A correlation in the lattice gas on the sodalite net with two types of bond

The infinite sodalite net has sites A to F in each cell (x,y,z). With a bare letter meaning cell 0, the bonds of type 1 are the translates of A–D(1,0,0), A–E(0,0,−1), B–D, B–F(0,0,−1), C–E and C–F(1,0,0); those of type 2 are the translates of A–B, A–C, B–C(0,1,0), D–E(0,1,0), D–F and E–F. Each site holds n = 0 or 1 particles. The Boltzmann weight has a factor (2/3)^(nᵢnⱼ) for each bond of type 1 and 2^(nᵢnⱼ) for each bond of type 2. Bound ⟨nᵢnⱼ⟩ on sites A and B, averaged over the lattice's symmetries, in any periodic Gibbs state.

Bounds are rounded outwards (lower ones down, upper ones up), and the gaps between them come from the printed numbers.

Averaging over lattice symmetries keeps a state Gibbs. In a Gibbs state any finite set of free sites has Boltzmann probabilities given its boundary (the Dobrushin–Lanford–Ruelle equations), but the boundary's distribution is unknown. So any quantity's average lies between its least and greatest conditional mean, and terms that average to zero by symmetry may be added to it first. The tables give these conditional means, with one boundary state for each distinct row of means, and in each ⟨X⟩ is the wanted average.

Let site 0 = A be free, with the boundary 1 = D(1,0,0), 2 = E(0,0,−1), 3 = B, 4 = C. Take X = (n₀n₃ + n₀n₄)/2, Y = n₀, V = (n₃ + n₄)/2 and W = (n₁ + n₂)/2. By symmetry ⟨Y⟩ = ⟨V⟩ and ⟨Y⟩ = ⟨W⟩.
boundary | odds 0:1 | X | Y | V | W | X + (12/11)(Y − V) − (6/23)(Y − W) | X + (7/8)(Y − V) − (5/21)(Y − W)
0000 | 1:1 | 0 | 1/2 | 0 | 0 | 0.415 | 0.318
0001 | 1:2 | 1/3 | 2/3 | 1/2 | 0 | 0.3412 | 0.320
0011 | 1:4 | 4/5 | 4/5 | 1 | 0 | 0.373 | 73/168
0100 | 3:2 | 0 | 2/5 | 0 | 1/2 | 0.462 | 0.374
0101 | 3:4 | 2/7 | 4/7 | 1/2 | 1/2 | 0.345 | 0.331
0111 | 3:8 | 8/11 | 8/11 | 1 | 1/2 | 0.370 | 73/168
1100 | 9:4 | 0 | 4/13 | 0 | 1 | 0.516 | 0.434
1101 | 9:8 | 4/17 | 8/17 | 1/2 | 1 | 0.3413 | 0.336
1111 | 9:16 | 16/25 | 16/25 | 1 | 1 | 2158/6325 | 0.411
X + (12/11)(Y − V) − (6/23)(Y − W) is least at 1111, so ⟨X⟩ ≥ 2158/6325. X + (7/8)(Y − V) − (5/21)(Y − W) is greatest at 0011 and 0111, so ⟨X⟩ ≤ 73/168.

Let sites 0 = A and 1 = B be free, with the boundary 2 = D(1,0,0), 3 = E(0,0,−1), 4 = C, 5 = D, 6 = F(0,0,−1), 7 = C(0,1,0). Take X = n₀n₁, Y = (n₀ + n₁)/2, V = (n₂ + n₃ + n₄ + n₅ + n₆ + n₇)/6 and W = (n₄ + n₇)/2. By symmetry ⟨Y⟩ = ⟨V⟩ and ⟨Y⟩ = ⟨W⟩.
boundary | odds 00:01:10:11 | X | Y | V | W | X − (5/14)(Y − V) + (2/5)(Y − W) | X − (11/31)(Y − V) + (10/33)(Y − W)
000000 | 1:1:1:2 | 2/5 | 3/5 | 0 | 0 | 0.426 | 0.369
000001 | 1:2:1:4 | 1/2 | 11/16 | 1/6 | 1/2 | 0.389 | 0.372
000010 | 3:2:3:4 | 1/3 | 13/24 | 1/6 | 0 | 0.416 | 0.364
000011 | 3:4:3:8 | 4/9 | 23/36 | 1/3 | 1/2 | 0.391 | 0.378
000110 | 9:4:9:8 | 4/15 | 29/60 | 1/3 | 0 | 0.406 | 0.360
000111 | 9:8:9:16 | 8/21 | 7/12 | 1/2 | 1/2 | 0.385 | 0.377
001001 | 1:2:2:8 | 8/13 | 10/13 | 1/3 | 1 | 0.367 | 0.3908
001010 | 3:2:6:8 | 8/19 | 12/19 | 1/3 | 1/2 | 0.367 | 0.355
001011 | 3:4:6:16 | 16/29 | 21/29 | 1/2 | 1 | 0.361 | 0.389
001110 | 9:4:18:16 | 16/47 | 27/47 | 1/2 | 1/2 | 323/940 | 0.337
001111 | 9:8:18:32 | 32/67 | 45/67 | 2/3 | 1 | 0.344 | 0.376
010010 | 9:6:6:8 | 8/29 | 14/29 | 1/3 | 0 | 0.416 | 0.369
010011 | 9:12:6:16 | 16/43 | 25/43 | 1/2 | 1/2 | 0.376 | 0.368
010110 | 27:12:18:16 | 16/73 | 31/73 | 1/2 | 0 | 0.416 | 0.375
010111 | 27:24:18:32 | 32/101 | 53/101 | 2/3 | 1/2 | 0.377 | 0.375
011011 | 9:12:12:32 | 32/65 | 44/65 | 2/3 | 1 | 0.359 | 0.39077
011110 | 27:12:36:32 | 32/107 | 56/107 | 2/3 | 1/2 | 0.360 | 0.357
011111 | 27:24:36:64 | 64/151 | 94/151 | 5/6 | 1 | 0.348 | 0.384
110110 | 81:36:36:32 | 32/185 | 68/185 | 2/3 | 0 | 0.427 | 0.390
110111 | 81:72:36:64 | 64/253 | 118/253 | 5/6 | 1/2 | 0.371 | 0.373
111111 | 81:72:72:128 | 128/353 | 200/353 | 1 | 1 | 0.344 | 0.385
X − (5/14)(Y − V) + (2/5)(Y − W) is least at 001110, so ⟨X⟩ ≥ 323/940. X − (11/31)(Y − V) + (10/33)(Y − W) is greatest at 001001, so ⟨X⟩ ≤ 0.3908.

Using every such identity gives a linear program for the boundary states' probabilities. Each row below adds one set of free sites, which replaces any that it contains. Gaps are relative to |⟨nᵢnⱼ⟩|, which is 0.374 at the last row's midpoint.
region added | unknowns | ⟨nᵢnⱼ⟩ ≥ | ⟨nᵢnⱼ⟩ ≤ | gap | time
each single site | 10 | 0.341 | 0.435 | 25% | <0.01 s
A, B | 36 | 0.360 | 0.386 | 7.0% | 0.01 s
A, D(1,0,0) | 72 | 0.365 | 0.385 | 5.3% | 0.03 s
E(0,0,−1), A, B | 128 | 0.367 | 0.384 | 4.5% | 0.04 s
A, B, C | 264 | 0.3708 | 0.3780 | 1.9% | 0.1 s
E(0,0,−1), F(0,0,−1), A, B | 212 | 0.3708 | 0.3779 | 1.9% | 0.09 s
A, B, C, D(1,0,0), F(1,0,0) | 1,024 | 0.3726 | 0.3758 | 0.86% | 3 s

In row 6, the range is [0.2292, 0.5280] from one region and its own symmetries alone, [0.3560, 0.3864] with identities between single sites and [0.3706, 0.3781] with those between pairs. With the weight (2/3)^(nᵢnⱼ) changed to w^(nᵢnⱼ), row 6 gives [0.2111, 0.2604] at w = 1/3, [0.2847, 0.3073] at w = 1/2, [0.4441, 0.4465] at w = 4/5 and [0.4855, 0.4869] at w = 7/8.